Raising a lower bound a few Pauli strings at a time: 10 electrons in 9 orbitals of azomethane with its N3–C4 bond stretched to 2.65 Å

Azomethane (C₂H₆N₂, SMILES C/N=N/C, with its heavy atoms numbered from the left), with its N3–C4 bond stretched from 1.43 to 2.65 Å. Bond lengths in Å: N2–N3 1.24; C4–H8 1.09. We keep 10 electrons in 9 localized RHF/6-31G orbitals, and freeze the other 22. Filled in the mean field: 1 = σ(N2–N3), 2 = sp(N3), 3 = σ(C4–H8), 4 = π(N2–N3), 5 = σ(N3–C4). Empty: 6 = σ*(N3–C4), 7 = π*(N2–N3), 8 = σ*(C4–H8), 9 = σ*(N2–N3).

We keep only the states in which each of the orbital pairs (1, 9), (3, 8), (4, 7) and (5, 6) holds one up and one down electron. Orbital 2 stays full. Each electron is then a qubit, which is 0 in the first orbital of its pair and 1 in the second. Qubits 1, 2, 3 and 4 are the pairs' up electrons, and 5, 6, 7 and 8 their down electrons. Leaving out states can only raise the energy, so a lower bound for these qubits is not one for the whole active space. In Pauli strings, with rounded coefficients in millihartree and without its constant or any very small terms, H is defined as the average of this sum and its image under the exchange of qubits 1 ↔ 5, 2 ↔ 6, 3 ↔ 7 and 4 ↔ 8:
17 X1 − 1401 Z1 + 22 X2 − 850 Z2 + 25 X3 − 356 Z3 − 22 X4 − 203 Z4 − 3 X1X2 + 211 X1X3 + 3 X1Z3 − 18 Y1Y3 + 3 Z1X3 − 12 Z1Z3 − 86 X1X4 − 12 X1Z4 + 4 Y1Y4 − 2 Z1X4 − 2 Z1Z4 + 189 X1X5 + 4 X1Z5 + 17 Z1Z5 − 3 X1X6 + 284 X1X7 + 4 X1Z7 + 3 Z1X7 + 11 Z1Z7 − 119 X1X8 − 15 X1Z8 + 3 Z1Z8 − 4 X2X3 − 60 X2X4 − 17 X2Z4 + 3 Z2X4 + 157 X2X6 + 21 X2Z6 + 13 Z2Z6 − 4 X2X7 − 83 X2X8 − 27 X2Z8 − 3 Z2X8 − 98 X3X4 − 16 X3Z4 − 13 Z3X4 + 180 X3X7 + 6 X3Z7 + 5 Z3Z7 − 116 X3X8 − 19 X3Z8 − 15 Z3X8 + 177 X4X8 + 53 X4Z8 + 10 Z4Z8

E₀ is the lowest eigenvalue of this H. Its energy is linear in the moments, the expectation values of Pauli strings. As H is real, we can take the state to be real, so that strings with an odd number of Y's have moment zero. We also average the state over the exchange, so that a string and its image have the same moment. Minimizing ⟨H⟩ over all values of the moments that meet a chosen set of necessary conditions is a semidefinite program, and gives a lower bound (the moment or sum-of-squares hierarchy, or bootstrap).

The conditions that we impose are:
- Box bounds: every moment is within ±1.
- The square O†O has ⟨O†O⟩ ≥ 0 for every real combination O of the operators in a chosen basis, so that their moment matrix ⟨A†B⟩ is positive semidefinite. The basis can hold 1 and any string on one or two qubits, times i if it has an odd number of Y's. Products follow from X² = Y² = Z² = 1, XY = iZ, YZ = iX and ZX = iY. A moment enters the program when it first appears in H or in a condition, so a larger basis can bring new unknowns. So we test a candidate on the known part of its matrix, leaving out the operators whose products with it are new moments.

This H is small enough to diagonalize, so we do that first. To make a trial state, we take the main kets of the exact lowest state, and optimize and round their amplitudes. This trial state, which we don't normalize, gives an upper bound. Its kets give the qubits in order, with Z = 1 on 0 and Z = −1 on 1.
ψ = 100|00000000⟩ − 37|00010001⟩ − 20|00100010⟩ − 9|01000100⟩ + 8|00110011⟩ − 6|10001000⟩ − 6|00101000⟩ − 6|10000010⟩ − 5|00010000⟩ + 5|00010010⟩ − 5|00000001⟩ + 5|00100001⟩ − 3|10100000⟩ + 3|00010100⟩ − 3|00001010⟩ + 3|01000001⟩ + 3|01010101⟩ + 2|00011000⟩ + 2|10101010⟩ + 2|01100110⟩ + 2|10000001⟩ + 2|10011001⟩ + 2|00111001⟩ + 2|10010011⟩ + |00110010⟩ − |00111010⟩ + |10110001⟩ + |00100011⟩ − |10100011⟩ + |00011011⟩ − |10111011⟩ − |01110111⟩
Its energy is U ≈ −2925.222, and its correlation energy, counted from its first ket, is 160. By the gap we mean U minus the lower bound, and by a gain or loss a rise or fall of the lower bound. We also use E₀ to judge our progress and decide when to stop.

We start with these operators in the basis:
Basis: 1
The bound is then −5004.

At each step we look for single operators or small groups that would rule out the current minimizer, and shortlist them, mainly by cheap estimates that use ψ. We try each candidate by solving again, and keep the one that raises the bound most per operator. Those that we show or work through are picked afterwards: the winner, and a sample that favours large gains and violations. Choices are made before rounding, and ties or very near ties are broken arbitrarily. Gains, losses and computed bounds follow from the rounded gaps, so a very small gain or loss shows as zero. Moments, matrix entries, weights and other diagnostics are each rounded from unrounded values, so they can disagree in the last digits, or show as zero when small. Numbers are computed in floating point unless they are called proved. Proved bounds are rounded outwards, and the windows between them come from the printed numbers, as do percentages. By the minimizer we mean the optimal moments, taken near their analytic centre if they aren't unique.

In tables, O combines the new operators, and perhaps some already in the basis, so that its square has a negative average at the minimizer.

Steps 1 to 7, showing only what we keep:
step | gap | add | O | ⟨O†O⟩ | in ψ | gain
1 | 2079 | X1X5, X5X7, X5X8 | X1X5 + X5X7 − X5X8 + 1 | −8.0 | 3.6 | 571
2 | 1508 | X3X5 | X1X5 + X3X5 − X5X8 | −2.6 | 2.7 | 217
3 | 1291 | iY1X5 | X1X5 + 0.7 iY1X5 − 0.7 X3X5 | −0.82 | 0.64 | 223
4 | 1068 | iY3X5 | iY3X5 − 0.7 iY1X5 + 0.7 X3X5 | −0.82 | 0.59 | 136
5 | 932 | Z4X5 | Z4X5 + 0.9 X5X8 − 0.7 X5X7 − 0.7 | −3.6 | 2.6 | 81
6 | 851 | X4X5 | X5X8 + 0.7 X4X5 + 0.7 Z4X5 | −0.81 | 0.92 | 96
7 | 755 | X5X6 | X4X5 − X5X6 + X5X8 | −3.0 | 1.7 | 146

The dual solution is a certificate: it writes ⟨H⟩ as the bound plus nonnegative terms, such as weighted squares. A term's slack is its value in ψ, so the slacks add up to the gap and show where the bound, or ψ, falls short. In a tight certificate, an operator's square can therefore have a large weight only if the operator nearly annihilates ψ. A certificate's split into squares isn't unique, so squares that we quote in different places can come from different splits.

Step 8. The gap is 609. We try 29 candidates, and show 9.
Terms with most slack, taking at most one from each block: 157(1 + ⟨X2X6⟩) has 130; the square of X4X5 + 0.76 X5X8 − 0.41 X5X6 + 0.35 Z4X5 + … with weight 102 has 81; 203(1 − ⟨Z4⟩) has 51.
(a) The minimizer has ⟨X3⟩ = −1 (0.00 in ψ; coefficient 25 in ⟨H⟩, counting every term with this moment), ⟨Z4⟩ = 1 and ⟨X3Z4⟩ = −0.33. For O = Z4 + 0.6 Z4X7 − 0.6 Z4Z8,
⟨O†O⟩ = 1.72 + 1.2⟨X3⟩ − 1.2⟨Z4⟩ − 0.72⟨X3Z4⟩ = 1.72 − 1.20 − 1.20 + 0.24 = −0.44, against 0.82 in ψ.
Adding Z4, Z4X7 and Z4Z8 would bring in 13 new moments, and constrain ⟨Z4⟩, ⟨X3⟩, ⟨Z4Z8⟩ and ⟨X1⟩, whose box-bound terms have slack 51 + 25 + 20 + 17 = 113. They gain 78, and separately they gain 22, 6 and 2.
(b) The minimizer has ⟨X4⟩ = 1 (−0.05 in ψ; coefficient −22 in ⟨H⟩) and ⟨Y1Y4⟩ = −1 (−0.02 in ψ; coefficient 4 in ⟨H⟩). For O = iY4X5 + 0.6 iY1X5 + 0.6 X4X5 − 0.6 Z4X5,
⟨O†O⟩ = 2.08 + 1.2⟨Y1Y4⟩ − 1.2⟨Z4⟩ − 1.2⟨X4⟩ = 2.08 − 1.20 − 1.20 − 1.20 = −1.52, against 1.2 in ψ.
Adding iY4X5 would bring in the new moment ⟨Y3Y4⟩, and constrain ⟨Z4⟩, ⟨X4⟩ and ⟨Y1Y4⟩, whose box-bound terms have slack 51 + 23 + 4 = 78. It gains 107.
Gains from other candidates: Z1 and Z5 → 40; X3 → 15; X4 → 15; X5 → 103; Z5 → 6; Z1X5 → 29; iX5Y8 → 89.
We keep iY4X5. To see why iY4X5 and X4X5 go together, note that iY4X5|00000000⟩ = −X4X5|00000000⟩. So this ket of ψ is annihilated by iY4X5 + X4X5. Its square averages to 0.50 in ψ, against 1.0 for iY4X5 alone. The new certificate has iY4X5 in the square of X4X5 + 0.85 iY4X5 + 0.51 X5X8 − 0.11 Z4X5 + …, with weight 119, and its cross terms with iY4X5 supply all of the coefficient −22 of ⟨X4⟩ in ⟨H⟩.

Step 9. The gap is 502. We try 29 candidates, and show 8.
The off-diagonal moments that lower the minimizer's energy most, relative to ψ, are ⟨X2X6⟩ = −1 (−0.17 in ψ; coefficient 157 in ⟨H⟩), ⟨X4Z8⟩ = −0.61 (−0.12 in ψ; coefficient 53 in ⟨H⟩), ⟨X3⟩ = −1 (0.00 in ψ; coefficient 25 in ⟨H⟩) and ⟨X2⟩ = −1 (0.00 in ψ; coefficient 22 in ⟨H⟩).
The minimizer has ⟨X1⟩ = −1 (0.00 in ψ; coefficient 17 in ⟨H⟩), ⟨Z4⟩ = 0.79 and ⟨X1Z8⟩ = 0.35. For O = Z4 + 0.9 Z4X5 − 0.7,
⟨O†O⟩ = 2.3 + 1.8⟨X1⟩ − 1.4⟨Z4⟩ − 1.26⟨X1Z8⟩ = 2.30 − 1.80 − 1.11 − 0.44 = −1.05, against 1.2 in ψ.
Adding Z4 would bring in 5 new moments, and constrain ⟨X1⟩, whose box-bound term has slack 17. It gains 16.
Other candidates:
add | O | ⟨O†O⟩ | in ψ | gain
X2, X6, X2X6 | X2 + X6 + X2X6 + 1 | −8.0 | 3.3 | 25
X2, X2X6, X2Z8 | X2 + X2X6 − 0.9 X2Z8 + 0.9 | −6.2 | 1.9 | 45
X5 | X5 − 0.7 Z4X5 + 0.7 X5X7 + 0.7 | −2.3 | 1.4 | 106
Y1Y5 | X1X5 + iY1X5 − Y1Y5 | −2.9 | 1.0 | 33
Z1X5 | Z1X5 − 0.8 Z4X5 + 0.7 X5X7 + 0.6 | −2.6 | 1.3 | 27
Z3X5 | Z3X5 − 0.9 X4X5 − 0.9 X5X8 | −1.9 | 1.8 | 59
iX4Y5 | iX4Y5 + 0.9 X4X5 + 0.9 iY4X5 | −2.2 | 1.0 | 5
We keep X5. Note that X5|00000000⟩ = Z4X5|00000000⟩. So this ket of ψ is annihilated by X5 − Z4X5. Its square averages to 0.50 in ψ, against 1.0 for X5 alone. The new certificate has X5 in the square of X4X5 + 0.78 iY4X5 + 0.73 X5X8 + 0.64 Z4X5 − 0.52 X5 − 0.29 X3X5 − 0.25 X5X7 + …, with weight 45, and its cross terms with X5 supply all of the coefficient 25 of ⟨X3⟩ in ⟨H⟩.

Step 10. The gap is 396. We try 30 candidates, and show 9.
Terms with most slack: 157(1 + ⟨X2X6⟩) has 130; 17(1 + ⟨Z1Z5⟩) has 34; 13(1 + ⟨Z2Z6⟩) has 26.
(a) The minimizer has ⟨Z3X4⟩ = 1 (−0.05 in ψ; coefficient −13 in ⟨H⟩), ⟨Z3X8⟩ = 1 (−0.05 in ψ; coefficient −15 in ⟨H⟩) and ⟨X4X8⟩ = −0.66. For O = X5Z7 − 0.9 X4X5 − 0.9 X5X8,
⟨O†O⟩ = 2.62 − 1.8⟨Z3X8⟩ − 1.8⟨Z3X4⟩ + 1.62⟨X4X8⟩ = 2.62 − 1.80 − 1.80 − 1.07 = −2.05, against 1.8 in ψ.
Adding X5Z7 would bring in the new moments ⟨X2Z3⟩ and ⟨Z3Z8⟩, and constrain ⟨Z3X8⟩, ⟨Z3X4⟩, ⟨X3Z7⟩, ⟨X1Z7⟩ and ⟨X1Z3⟩, whose box-bound terms have slack 16 + 14 + 6 + 4 + 3 = 43. It gains 43.
(b) The minimizer has ⟨X2X6⟩ = −1 (−0.17 in ψ; coefficient 157 in ⟨H⟩) and ⟨Z2⟩ = 1. For O = Z2 + 0.7 iY2X6 − 0.7,
⟨O†O⟩ = 1.98 + 1.4⟨X2X6⟩ − 1.4⟨Z2⟩ = 1.98 − 1.40 − 1.40 = −0.82, against 0.36 in ψ.
Adding Z2 and iY2X6 would bring in 11 new moments, and constrain ⟨X2X6⟩ and ⟨Z2⟩, whose box-bound terms have slack 130 + 14 = 144. They gain 143, though neither helps alone.
Gains from other candidates: Y1Y5 → 33; Z3X5 → 42; Y4Y5 → 5; iX5Y6 → 28; X5Z6 → 9; iX5Y7 → 4; X5Z8 → 40.
We keep Z2 and iY2X6. Note that Z2|00000000⟩ = |00000000⟩. So this ket of ψ is annihilated by Z2 − 1. Its square averages to 0.034 in ψ, against 1.0 for Z2 alone. The new certificate has Z2 in the square of Z2 + 0.18 iY2X6 − 0.98, with weight 432, and its cross terms with Z2 supply all of the coefficient 157 of ⟨X2X6⟩ in ⟨H⟩.

Step 11. The gap is 253.3. We try 29 candidates, and show 10.
(a) The minimizer has ⟨Z3X4⟩ = 1 (−0.05 in ψ; coefficient −13 in ⟨H⟩), ⟨Z3X8⟩ = 1 (−0.05 in ψ; coefficient −15 in ⟨H⟩) and ⟨X4X8⟩ = −0.66. For O = X5Z7 − 0.9 X4X5 − 0.9 X5X8,
⟨O†O⟩ = 2.62 − 1.8⟨Z3X8⟩ − 1.8⟨Z3X4⟩ + 1.62⟨X4X8⟩ = 2.62 − 1.80 − 1.80 − 1.07 = −2.05, against 1.8 in ψ.
Adding X5Z7 would bring in the new moments ⟨X2Z3⟩, ⟨Z3Z8⟩ and ⟨X1Z3Z6⟩, and constrain ⟨Z3X8⟩, ⟨Z3X4⟩, ⟨X3Z7⟩, ⟨X1Z7⟩ and ⟨X1Z3⟩, whose box-bound terms have slack 16 + 14 + 6 + 4 + 3 = 43. It gains 42.4.
(b) The minimizer has ⟨Z1Z5⟩ = −1 (0.98 in ψ) and ⟨Z1⟩ = 0.98. For O = X1X5 + iX1Y5 + iY1X5,
⟨O†O⟩ = 3 − 4⟨Z1⟩ + 2⟨Z1Z5⟩ = 3.00 − 3.92 − 2.00 = −2.92, against 1.0 in ψ.
Adding iX1Y5 would bring in 7 new moments, and constrain ⟨Z1Z5⟩ and ⟨X1Z5⟩, whose box-bound terms have slack 34 + 4 = 38. It gains 36.9.
Gains from other candidates: Z3 and Z5 → 27.4; iY5 → 16.4; iY5 and Z3X5 → 78.5; Z6 → 26.6; X2X5 → 27.9; Z2Z6 → 28.4; Z3X5 → 41.8; X5Z8 → 39.5.
We keep X5Z7. Note that X5Z7|00000000⟩ = X5|00000000⟩. So this ket of ψ is annihilated by X5Z7 − X5. Its square averages to 0.18 in ψ, against 1.0 for X5Z7 alone. The new certificate has X5Z7 in the square of X4X5 + 0.87 X5X8 + 0.7 iY4X5 − 0.63 X5Z7 + 0.63 X5 + …, with weight 12, and its cross terms with X5Z7 supply all of the coefficient −15 of ⟨Z3X8⟩ in ⟨H⟩.

Step 12. The gap is 210.9. We try 29 candidates, and show 8.
(a) The minimizer has ⟨Z1Z5⟩ = −1 (0.98 in ψ) and ⟨Z1⟩ = 0.98. For O = X1X5 + iX1Y5 + iY1X5,
⟨O†O⟩ = 3 − 4⟨Z1⟩ + 2⟨Z1Z5⟩ = 3.00 − 3.92 − 2.00 = −2.92, against 1.0 in ψ.
Adding iX1Y5 would bring in 8 new moments, and constrain ⟨Z1Z5⟩ and ⟨X1Z5⟩, whose box-bound terms have slack 34 + 4 = 38. It gains 37.0.
(b) The minimizer has ⟨Z1Z7⟩ = −1 (0.91 in ψ) and ⟨Z3⟩ = 0.90. For O = X3X5 + iX3Y5 + iY3X5,
⟨O†O⟩ = 3 − 2⟨Z1⟩ − 2⟨Z3⟩ + 2⟨Z1Z7⟩ = 3.00 − 1.96 − 1.80 − 2.00 = −2.76, against 1.0 in ψ.
Adding iX3Y5 would bring in 8 new moments, and constrain ⟨Z1Z7⟩ and ⟨Z1X7⟩, whose box-bound terms have slack 21 + 3 = 24. It gains 22.9.
Gains from other candidates: Z1 and Z7 → 24.0; iY5 → 17.3; Z6 → 26.8; Z1X5 → 32.2; iX5Y6 → 16.6; X5Z8 → 34.9.
We keep iX1Y5. Note that iX1Y5|00000000⟩ = −X1X5|00000000⟩. So this ket of ψ is annihilated by iX1Y5 + X1X5. Its square averages to 0.033 in ψ, against 1.0 for iX1Y5 alone. The new certificate has iX1Y5 in the square of X1X5 + 0.65 iX1Y5 + 0.36 iY1X5 − 0.08 X5 + …, with weight 37, and its cross terms with iX1Y5 supply all of the coefficient 4 of ⟨X1Z5⟩ in ⟨H⟩.

Step 13. The gap is 173.9. We try 29 candidates, and show 8.
(a) The minimizer has ⟨Z4Z8⟩ = −1 (0.98 in ψ), ⟨X2Z4⟩ = 1 (0.00 in ψ; coefficient −17 in ⟨H⟩), ⟨X2⟩ = −0.25, ⟨Z4⟩ = 0.72 and ⟨X2Z8⟩ = 0.37. For O = X5Z8 + 0.9 Z4X5 − 0.7 X5 − 0.7 X5X6,
⟨O†O⟩ = 2.79 + 1.8⟨Z4Z8⟩ − 2.66⟨Z4⟩ − 1.4⟨X2Z4⟩ − 1.26⟨X2Z8⟩ + 0.98⟨X2⟩ = 2.79 − 1.80 − 1.92 − 1.40 − 0.47 − 0.25 = −3.05, against 2.6 in ψ.
Adding X5Z8 would bring in the new moments ⟨Z3Z4⟩, ⟨X1Z4Z6⟩ and ⟨Z1Z4X5⟩, and constrain ⟨Z4Z8⟩ and ⟨X2Z4⟩, whose box-bound terms have slack 20 + 17 = 37. It gains 34.9.
(b) The minimizer has ⟨X2X3⟩ = 0.63 (0.00 in ψ; coefficient −4 in ⟨H⟩) and ⟨Z2⟩ = 0.98. For O = X5X6 + 0.8 iX5Y6 − 0.5 X5X7,
⟨O†O⟩ = 1.89 − 1.6⟨Z2⟩ − ⟨X2X3⟩ = 1.89 − 1.57 − 0.63 = −0.31, against 0.31 in ψ.
Adding iX5Y6 would bring in the new moments ⟨Y1Y6⟩, ⟨Y2Y7⟩ and ⟨Y2Y8⟩. It gains 16.6.
Gains from other candidates: iY5 → 13.8; Z6 → 26.8; Z1X5 → 28.6; X2Z4 → 14.0; Z2Z6 → 28.6; iX3Y5 → 23.4.
We keep X5Z8.

Step 14. The gap is 139.0. We try 29 candidates, and show 9.
(a) The minimizer has ⟨Z1Z8⟩ = −1 (0.74 in ψ), ⟨Z1Z4⟩ = 1 and ⟨Z4Z8⟩ = 0.97. For O = Z1X5 − Z4X5 + X5Z8,
⟨O†O⟩ = 3 − 2⟨Z1Z4⟩ + 2⟨Z1Z8⟩ − 2⟨Z4Z8⟩ = 3.00 − 2.00 − 2.00 − 1.94 = −2.94, against 1.0 in ψ.
Adding Z1X5 would bring in the new moments ⟨Z1X6⟩, ⟨Z1X8⟩ and ⟨Z1Z2X5⟩, and constrain ⟨Z1Z7⟩, ⟨Z1Z8⟩, ⟨Z1X3⟩, ⟨Z1X7⟩ and 2 more, whose box-bound terms have slack 21 + 5 + 3 + 3 + 3 = 35. It gains 33.4.
(b) The minimizer has ⟨Z2Z6⟩ = −1 (1.00 in ψ) and ⟨Z2⟩ = 0.98. For O = Z2 + Z6 − 1,
⟨O†O⟩ = 3 + 2⟨Z2Z6⟩ − 4⟨Z2⟩ = 3.00 − 2.00 − 3.92 = −2.92, against 1.1 in ψ.
Adding Z6 would bring in 9 new moments, and constrain ⟨Z2Z6⟩, whose box-bound term has slack 26. It gains 25.1.
Gains from other candidates: iY2, Z6 and Z2Z6 → 49.1; iY5 → 14.4; iY2Z6 → 20.7; Z2X6 → 16.1; Z2Z6 → 26.1; iX3Y5 → 23.4; iZ4Y5 → 5.0.
We keep Z1X5.

Step 15. The gap is 105.6. We try 29 candidates, and show 11.
(a) The minimizer has ⟨X2Z6⟩ = −1 (0.00 in ψ; coefficient 21 in ⟨H⟩), ⟨X2⟩ = 0.52 (0.00 in ψ; coefficient 22 in ⟨H⟩) and ⟨Z2⟩ = 0.98. For O = Z2X5 + 0.9 X5X6 − 0.8 X5,
⟨O†O⟩ = 2.45 + 1.8⟨X2Z6⟩ − 1.6⟨Z2⟩ − 1.44⟨X2⟩ = 2.45 − 1.80 − 1.57 − 0.75 = −1.67, against 0.88 in ψ.
Adding Z2X5 would bring in 9 new moments, and constrain ⟨X2Z6⟩, ⟨Z2X8⟩ and ⟨Z2X4⟩, whose box-bound terms have slack 21 + 3 + 3 = 27. It gains 21.6.
(b) The minimizer has ⟨Z2Z6⟩ = −1 (1.00 in ψ). For O = Z2 − Z2Z6 − 1,
⟨O†O⟩ = 3 − 4⟨Z2⟩ + 2⟨Z2Z6⟩ = 3.00 − 3.92 − 2.00 = −2.92, against 1.1 in ψ.
Adding Z2Z6 would bring in 10 new moments, and constrain ⟨Z2Z6⟩, whose box-bound term has slack 26. It gains 26.2.
Gains from other candidates: X4 → 3.3; iY5 → 2.0; Z6 → 25.2; Z6, iZ2Y6 and Z2Z6 → 48.4; Z2X4 → 2.8; Z2X6 → 15.9; Z3X5 → 10.1; iX5Y6 → 18.5; Y5Y7 → 2.5.
We keep Z2Z6.

Step 16. The gap is 79.4. We try 30 candidates, and show 9.
Off the diagonal, the energy is lowered most by ⟨X2Z8⟩ = 0.91 (0.00 in ψ; coefficient −27 in ⟨H⟩), ⟨X2Z6⟩ = −1 (0.00 in ψ; coefficient 21 in ⟨H⟩) and ⟨X2X4⟩ = 0.30 (−0.02 in ψ; coefficient −60 in ⟨H⟩).
add | O | ⟨O†O⟩ | in ψ | gain
iY2 | Z2Z6 + 0.9 iY2 − 0.8 Z2 | −1.7 | 0.88 | 22.7
X6 | Z2 + 0.9 X6 − 0.8 | −1.7 | 0.88 | 23.2
X8 | Z2 − 0.7 X8 − 0.7 | −0.70 | 0.63 | 2.7
Z2X5 | Z2X5 + 0.9 X5X6 − 0.8 X5 | −1.7 | 0.88 | 21.6
iY2Z6 | Z2 + 0.9 iY2Z6 − 0.8 Z2Z6 | −1.7 | 0.88 | 23.2
iY2Z8 | iY2Z8 − 0.8 Z2 − 0.7 iY2X6 | −0.76 | 1.9 | 8.2
Z2X8 | Z2Z6 + Z2X8 − 1 | −3.0 | 1.0 | 6.0
Z3X5 | Z3X5 − 0.9 Z1X5 + 0.9 X5Z7 | −2.3 | 1.3 | 10.1
Z4X6 | Z2Z6 + 0.9 Z4X6 − 1.4 | −1.3 | 1.0 | 7.6
We keep X6.

Step 17. The gap is 56.2. We try 29 candidates, and show 9.
Terms with most slack: the square of X4X5 + 0.75 X5X8 + 0.72 iY4X5 − 0.61 X5X6 + … with weight 60 has 28; 5.0(1 + ⟨Z3Z7⟩) has 10.
(a) The minimizer has ⟨X2Z4⟩ = 0.63 (0.00 in ψ; coefficient −17 in ⟨H⟩), ⟨Z2⟩ = 0.98, ⟨Z1X6⟩ = −0.15 and ⟨Z1Z8⟩ = 0.61. For O = X5X6 + 0.8 iX5Y6 − 0.7 X5Z8 + 0.5 Z1X5,
⟨O†O⟩ = 2.38 − 1.6⟨Z2⟩ − 1.4⟨X2Z4⟩ + ⟨Z1X6⟩ − 0.7⟨Z1Z8⟩ = 2.38 − 1.57 − 0.88 − 0.15 − 0.43 = −0.65, against 0.29 in ψ.
Adding iX5Y6 would bring in 4 new moments. It gains 16.0.
(b) The minimizer has ⟨Z2X4⟩ = −1 (−0.05 in ψ; coefficient 3 in ⟨H⟩) and ⟨X4⟩ = −0.01. For O = Z2 + 0.7 X4 − 0.7,
⟨O†O⟩ = 1.98 + 1.4⟨Z2X4⟩ − 1.4⟨Z2⟩ − 0.98⟨X4⟩ = 1.98 − 1.40 − 1.37 + 0.01 = −0.78, against 0.58 in ψ.
Adding X4 would bring in 7 new moments. It gains 3.0.
Gains from other candidates: X2Z4 → 3.4; Z2X4 → 6.0; Z2X4 and X4Z6 → 6.0; X2X5 → 9.3; Z3X5 → 10.1; Z3Z5, Z3Z7 and Z5Z7 → 9.9; Z3Z5 and Z5Z7 → 8.7.
We keep iX5Y6.

Step 18. The gap is 40.2. We try 29 candidates, and show 8.
Terms with most slack: 5.0(1 + ⟨Z3Z7⟩) has 10; the square of X5X6 + 0.88 iX5Y6 − 0.87 X4X5 − 0.65 X5X8 + … with weight 56 has 9; 3.0(1 − ⟨Z2X8⟩) has 3.2.
Off the diagonal, the energy is lowered most by ⟨X2X6⟩ = −0.22 (−0.17 in ψ; coefficient 157 in ⟨H⟩), ⟨X2X8⟩ = 0.14 (0.05 in ψ; coefficient −83 in ⟨H⟩), ⟨Z3X4⟩ = 0.39 (−0.05 in ψ; coefficient −13 in ⟨H⟩) and ⟨X3X7⟩ = −0.409 (−0.378 in ψ; coefficient 180 in ⟨H⟩).
add | O | ⟨O†O⟩ | in ψ | gain
iY5 | X5Z7 + 0.9 iY5 − 0.3 X5X8 | −0.10 | 0.28 | 1.7
X8 | Z2 − 0.7 X8 − 0.7 | −0.81 | 0.63 | 3.0
Z1Z3, Z1Z7 | Z1Z3 + 0.9 Z1Z7 − 0.9 | −2.3 | 1.3 | 8.9
Z2X4 | Z2X4 − Z2Z6 + 1 | −3.0 | 1.0 | 5.9
Z2X8 | Z2Z6 + Z2X8 − 1 | −3.0 | 1.0 | 5.9
Z3X5 | Z3X5 − 0.9 Z1X5 + 0.9 X5Z7 | −2.3 | 1.3 | 9.5
Y5Y7 | X5X7 + 0.9 Y5Y7 + 0.4 X3X5 | −0.16 | 0.051 | 1.7
iX5Y8 | X5Z7 − 0.9 Z1X5 − 0.9 X5X8 − 0.6 iX5Y8 | −0.23 | 0.54 | 0.9
We keep Z3X5.

Steps 19 to 24, showing only what we keep:
step | gap | add | O | ⟨O†O⟩ | in ψ | gain
19 | 30.7 | X2X5 | X5X6 + iX5Y6 + 0.2 X2X5 + 0.2 iY4X5 | −0.042 | 0.024 | 7.5
20 | 23.18 | Z2X5 | Z2X5 − 0.7 X5 − 0.7 X5X8 | −0.81 | 0.63 | 6.15
21 | 17.03 | Y5Y7 | X5X7 + 0.9 Y5Y7 + 0.4 X3X5 − 0.2 iX1Y5 | −0.16 | 0.045 | 1.71
22 | 15.32 | Y5Y8 | X5X8 + 0.7 Y5Y8 + 0.6 X4X5 + 0.5 Z1X5 − 0.5 Z2X5 | −0.21 | 0.066 | 1.19
23 | 14.13 | iX3Y5 | X3X5 + 0.5 iX3Y5 + 0.5 iY3X5 − 0.2 Y5Y7 + 0.14 Z2Z6 | −0.029 | 0.012 | 0.50
24 | 13.63 | X5Z6 | Z2X5 − X5Z6 + 0.6 X4X5 + 0.6 iY4X5 − 0.4 Y5Y8 | −0.13 | 0.039 | 0.41

Step 25. The gap is 13.22. We try 48 candidates, and show 6.
Terms with most slack: the square of X4X5 − 0.77 X5X6 − 0.72 iX5Y6 + 0.69 iY4X5 + … with weight 33 has 6.6.
Off the diagonal, the energy is lowered most by ⟨X4X8⟩ = −0.69 (−0.64 in ψ; coefficient 177 in ⟨H⟩), ⟨X3X7⟩ = −0.410 (−0.378 in ψ; coefficient 180 in ⟨H⟩) and ⟨X3X8⟩ = 0.14 (0.09 in ψ; coefficient −116 in ⟨H⟩).
Gains from some candidates: Z5 → 0.24; X1Z4 and iY1Z4 → 0.00; Z2Z3 and Z3Z6 → 0.00; Z2Z5 → 0.02; Y4Y5 → 0.07; iY5X7 → 0.13.
A larger group can help where its members can't. So when progress is slow, we may also add many of a block's operators at once, and repeatedly drop those that the certificate needs least. Of the groups along the way that are small enough for one step (never over 14) and keep over 15% of the gain that the pruning starts with, we take the one that gains most per operator. Blocks that lack fewer than four operators are left out. A dash means that the operators added gain too little to be worth pruning, or that pruning left no such group. The pruning starts from only 40 of the missing operators.
missing operators | group left by pruning | its gain | per operator
249 | Z5, Z1Z5, Z5Z7 | 0.79 | 0.26
We keep Z5, Z1Z5 and Z5Z7.

Step 26, showing only what we keep:
step | gap | add | O | ⟨O†O⟩ | in ψ | gain
26 | 12.43 | Z3Z5 | X5X7 + Y5Y7 + 0.8 Z3Z5 + 0.8 Z5Z7 + 0.4 X3X5 − 1.3 | −0.15 | 0.29 | 1.92

At step 23 we also tried adding many operators at once and pruning them, but got no better small group. With 31 operators added, the bound is −2935.73 and the gap is 10.51. We stop here to keep the program small.

A cheaper search takes the candidate with the highest score per operator at each step, without trying the others. Let −v be the lowest eigenvalue that the candidate's block would have at the minimizer, and s the average in ψ of that eigenvector's square. From the same start, each score picks up to 13 operators, and stops sooner if it finds no candidate that fits. These are its picks, and the gap after each:
By the violation v: X1, X3 and X4 → 1867; Z8 → 1800; X2 → 1740; X6 → 1596; X7 → 1191; X5 → 936; Z1 → 916; Z7 → 857; Z3 → 832; Z5 → 798; Z4 → 778.
By the relative violation v/(v + s): Z1 and Z8 → 2073; X4X8 → 1963; Z5Z8 → 1962; Z5 → 1928; Z3 → 1906; iY3X7 → 1769; X4 → 1714; iY4 → 1683; X8 → 1666; Z7 → 1658; iX3Y7 → 1656; iX1Y3 → 1318.
By their product v²/(v + s): X2, Z4 and X8 → 2001; X6 → 1844; X3 and X7 → 1594; X1 → 1139; Z5 → 1121; X5 → 916; Z7 → 880; Z1 → 824; Z3 → 798; Z8 → 778.
The search above left 253.3 after 13 operators.

The sum-of-squares certificate for the conditions that we chose, rounded to rational numbers and verified in exact arithmetic, proves E₀ ≥ −2935.73. These are some of its main squares:
weight | operator | slack
689 | Z5 − 0.23 X5X7 − 0.18 X3X5 − 0.85 + … | 1.4
405 | X5X6 + 0.98 iX5Y6 + 0.18 X2X5 − 0.09 X4X5 + … | 0.9
130 | X3X5 + 0.87 iY3X5 + 0.47 X5X7 + 0.15 Z3Z5 + … | 1.1
117 | X4X5 + 0.72 iY4X5 + 0.68 X5X8 + 0.15 iY1X5 + … | 2.4
61 | iY1X5 + 0.88 X1X5 + 0.36 X5 − 0.18 iY3X5 + … | 2.5
28 | Z2 − 0.5 Z2Z6 + 0.18 iY2X6 − 0.48 + … | 0.1

With the trial state, we have proved −2935.73 ≤ E₀ ≤ −2925.22, a window of 10.51, or 6.6% of ψ's correlation energy. Our earlier diagonalization gave E₀ ≈ −2927.28, so the lower bound is off by 8.45 and the upper by 2.06.